Enclosing the natural occupation numbers of benzofuran

Benzofuran, C₈H₆O, has the SMILES c1ccc2occc2c1, whose order numbers its heavy atoms. It is held planar, with these (y, z) in Å: C1 (0.54, −1.97), C2 (−0.87, −1.93), C3 (−1.55, −0.72), C4 (−0.77, 0.44), O5 (−1.24, 1.72), C6 (−0.13, 2.53), C7 (1.02, 1.82), C8 (0.64, 0.43), C9 (1.30, −0.81). Hydrogens lie on the outer bisectors, with C–H = 1.09 Å. Ĥ is the Coulomb Hamiltonian of 8 of its 10 valence π electrons (54 electrons in all are frozen) in 8 orbitals: π₂² π₃² π₄² π₅² of Hartree–Fock (RHF) in 6-31G, and the 4 virtual π combinations closest to the STO-3G space. Its rounded integrals define a finite-basis problem, not the continuum one. Energies are in mEh, with totals counted from E(RHF) = −381.130 Eh. The Fock levels are π₂ −492, π₃ −410 (34% on C7), π₄ −327 (30% on C1), π₅ −305 (22% each on C2 and C6), π₆ 191 (23% on C6), π₇ 234, π₈ 313 (33% on C7) and π₉ 463 (21% on C8). Percentages are uncertified weights of orbitals on atoms and, below, of vectors in excitations i → a of the RHF determinant (only the largest are listed).

ψ is the lowest of 1764 ¹A′ states (in Cs), and n₁ ≥ … ≥ n₈ are the eigenvalues of its spin-summed one-electron density matrix. Given sharp floors L under its energy and β under the next level, bound them from the energies E and occupations of trial states φ: the normalized Møller–Plesset wavefunctions through a given order. Bounds are rounded outwards. Widths are taken from the printed bounds; other table entries, intermediate steps and diagnostics use unrounded values.

As an exception, sums of occupations come from their rounded bounds. The margin (±) from Weyl's inequality is rounded up.

The second ¹A′ level (37% π₄ → π₆), rounded down, is β = 144. A verified Cholesky factorization of Ĥ − β plus a rank-one term proves that only ψ lies below it (this step needs the whole matrix, and is not timed below). A converged Temple bound gives L ≈ −87.5861. By Eckart, the angle between φ and ψ has sin²θ ≤ (E − L)/(β − L). Half of any orbital's occupation is a probability, sin²α, and no measurement separates two states by more than their angle, so α moves by at most θ. By min–max this holds for each n_k.

Order 3 lies 1.8361 above L, so θ ≤ arcsin √(1.8361/231.586) ≈ 0.08916. Its n₅ = 0.0685 has α = 0.1861, so ψ's lies between 2 sin²(0.1861 − θ) and 2 sin²(0.1861 + θ), in [0.018, 0.148]. Its n₄ = 1.9328 has α = 1.3865, so ψ's lies between 2 sin²(1.3865 − θ) and 2 sin²(1.3865 + θ), in [1.854, 1.982]. Weyl's inequality with the trace distance gives only n₅ = 0.0685 ± 0.179, which does not even prove it positive. The last column divides by the uncertified true n₅ = 0.0889.
φ | dimension | ms to find φ | E − L | θ ≤ | true θ (uncertified) | n₄ of φ | of ψ | n₅ of φ | of ψ | width/n₅
RHF | 1 | <0.1 | 87.6 | 0.663 | 0.35 | 2 | [1.243, 2] | 0 | [0, 0.757] | 8.5
order 1 | 153 | 6 | 18.9 | 0.290 | 0.18 | 1.9715 | [1.683, 2] | 0.0291 | [0, 0.319] | 3.6
order 2 | 1195 | 11 | 5.71 | 0.158 | 0.097 | 1.9479 | [1.802, 2] | 0.0532 | [0, 0.200] | 2.2
order 3 | 1747 | 17 | 1.84 | 0.0892 | 0.054 | 1.9328 | [1.854, 1.982] | 0.0685 | [0.018, 0.148] | 1.5
order 4 | 1764 | 23 | 0.584 | 0.0503 | 0.030 | 1.9237 | [1.880, 1.958] | 0.0777 | [0.043, 0.122] | 0.89
order 6 | 1764 | 35 | 0.0524 | 0.0151 | 0.0084 | 1.9155 | [1.902, 1.928] | 0.0860 | [0.074, 0.099] | 0.28
order 8 | 1764 | 47 | 0.00385 | 0.00408 | 0.0022 | 1.9132 | [1.9098, 1.9165] | 0.0884 | [0.0850, 0.0918] | 0.076

With order 8's θ ≤ 0.00408:
occupation | φ's natural orbital | in φ | α | in ψ
n₁ | 92% π₂ | 1.9707 | 1.4495 | [1.9687, 1.9727]
n₂ | 93% π₃ | 1.9476 | 1.4082 | [1.9449, 1.9502]
n₃ | 84% π₄ | 1.9247 | 1.3755 | [1.9215, 1.9278]
n₄ | 87% π₅ | 1.9132 | 1.3609 | [1.9098, 1.9165]
n₅ | 96% π₆ | 0.0884 | 0.2118 | [0.0850, 0.0918]
n₆ | 96% π₇ | 0.0745 | 0.1943 | [0.0714, 0.0777]
n₇ | 99% π₈ | 0.0530 | 0.1636 | [0.0504, 0.0557]
n₈ | 98% π₉ | 0.0279 | 0.1185 | [0.0260, 0.0299]

The weak occupations, from n₅ on, add up to [0.232, 0.256], while 8 less the others gives [0.232, 0.256]. Between 0.02 and 1.98, a common rule for choosing active orbitals, lie n₁ to n₈, and provably no others. Lowering L by 0.1 would widen n₅ to [0.071, 0.107], by 1 to [0.042, 0.151] and by 10 to [0, 0.328].